Weighted clusters for the spin-1/2 Heisenberg model on a six-coordinated cubic net

Spins 1/2 sit on an infinite six-coordinated cubic net. Its 3D cell has eight sites (A1 to A8), and A2(0,0,−1) is A2 shifted by (0,0,−1) cells. Each cell's 24 bonds are equivalent, with J = 1: A1–A2, A1–A2(0,0,−1), A1–A3, A1–A3(−1,−1,−1), A1–A5, A1–A5(1,0,0), A2–A6, A2–A6(0,−1,0), A2–A8, A2–A8(−1,0,0), A3–A4, A3–A4(0,0,1), A3–A8, A3–A8(0,1,0), A4–A5(1,0,0), A4–A5(1,1,0), A4–A7, A4–A7(1,0,0), A5–A6, A5–A6(−1,−1,−1), A6–A7, A6–A7(0,0,1), A7–A8(0,1,0), A7–A8(−1,0,−1).
H = Σ J Sᵢ·Sⱼ counts each bond once, with ħ = 1. Bound the ground-state energy per site, e.

Bounds are rounded outwards (lower ones down, upper ones up), and a tiny safety margin can shift even round values. Gaps and percentages come from the printed numbers.

Let c be the mean of ⟨S·S⟩ over the bonds. Then e = 3c. Adding angular momenta shows 6c ≥ −2 on a six-arm star (A1, A2, A3, A5, A2(0,0,−1), A5(1,0,0), A3(−1,−1,−1)). Multiplying by 0.5 gives e ≥ −1.0000.

Any state bounds e from above. These repeat a unit along the given cell vectors, perhaps with commuting or disjoint gates on top, so that interval arithmetic can evaluate them on the infinite lattice.
optimized unit | repeated by | e ≤
eight unentangled spins | (1,0,0) (0,1,0) (0,0,1) | −0.75 + 10⁻⁶
eight spins with 24 commuting gates exp(−iθSᶻSᶻ), one a bond, in local axes | (1,0,0) (0,1,0) (0,0,1) | −0.8848
one 16-site cluster | (1,1,2) (1,0,0) (0,1,0) | −0.8240
one 16-site cluster joined by four 4-site gates | (1,1,0) (1,0,1) (0,1,1) | −0.8624

For Anderson's cluster bound, spread one cell's total coupling, 24 for c, over the matching terms in a cluster, to make an operator W. Averaged over its symmetry copies, ⟨W⟩ = 8e in the ground state, so e ≥ λ/8 for its lowest eigenvalue λ. The weights can be tuned, and other terms added with weights that cancel over equivalent places, since neither changes that average. These are six of 49 clusters tried with tuned weights, each the best trade-off of bound and simplicity in its size range, except IV, picked as a weaker contrast:
I, A1 with four of its six neighbours: A1, A2, A3(−1,−1,−1), A3, A5
II, A1 with its six neighbours: A1, A2, A3, A5, A2(0,0,−1), A5(1,0,0), A3(−1,−1,−1)
III, A1 with its six neighbours and two further sites: A1, A2, A3(−1,−1,−1), A3, A5, A5(1,0,0), A2(0,0,−1), A4(−1,−1,0), A4
IV, a hexagon with six of its 20 neighbours: A1, A2, A6, A7, A4, A3, A5, A8(0,1,0), A8, A5(1,0,0), A2(0,1,0), A4(−1,0,0)
V, A1 with its six neighbours and six further sites: A1, A2, A3, A5, A2(0,0,−1), A5(1,0,0), A3(−1,−1,−1), A4, A6, A8, A4(−1,−1,0), A6(0,−1,−1), A8(−1,0,−1)
VI, a hexagon with eight of its 21 neighbours: A1, A3, A4, A7, A4(−1,0,0), A5, A6, A8(0,1,0), A8(−1,0,−1), A2(0,0,−1), A2, A6(0,0,−1), A3(−1,−1,−1), A8

The table has certified lower bounds on e, with the number of free weights in brackets. The gap is from a row's best bound to the best trial state's energy, relative to that energy's magnitude, 0.8848.
cluster | sites | bonds | equal weights | tuned weights | added pair terms | added four-site terms | gap | seconds
I | 5 | 4 | −1.1251 | −1.1251 (3) | −1.1251 (6) | −1.1251 (9) | 27% | <0.1
II | 7 | 6 | −1.0001 | none free | none free | none free | 13% | <0.1
III | 9 | 10 | −1.1481 | −1.0001 (4) | −1.0001 (11) | −1.0001 (50) | 13% | 0.2
IV | 12 | 18 | −1.1464 | −1.0946 (4) | −1.0662 (11) | −1.0641 (54) | 20% | 2
V | 13 | 18 | −1.1529 | −0.9992 (2) | −0.9917 (5) | −0.9916 (24) | 12% | 3
VI | 14 | 21 | −1.0861 | −0.9984 (20) | −0.9635 (79) | not run | 8.9% | 41
On VI, tuned weights close 44% of the gap from −1.0861 and added pair terms 17%. The 9 sites of III beat the 12 of IV by 0.064.

Number the sites of II from 1 to 7. Equal weights put 4 for c on 1–2, 1–3, 1–4, 1–5, 1–6, 1–7. For total Sᶻ = 1/2, 3/2, 5/2, 7/2, W's lowest levels are −8.0000, −8.0000, −8.0000, 6.0000. Interval Cholesky factorization proves W ≥ −8.0001, so e ≥ −1.0001.

The best lower bound is the table's entry for VI with added pair terms, whose certificate isn't printed. So −0.9635 ≤ e ≤ −0.8848, which is 0.1348 to 0.2135 below the unentangled state's −0.75. Quantum Monte Carlo on 1728 sites at temperature 1/40 gives an uncertified −0.8988 ± 0.0002, 82% of the way from the lower bound to the upper.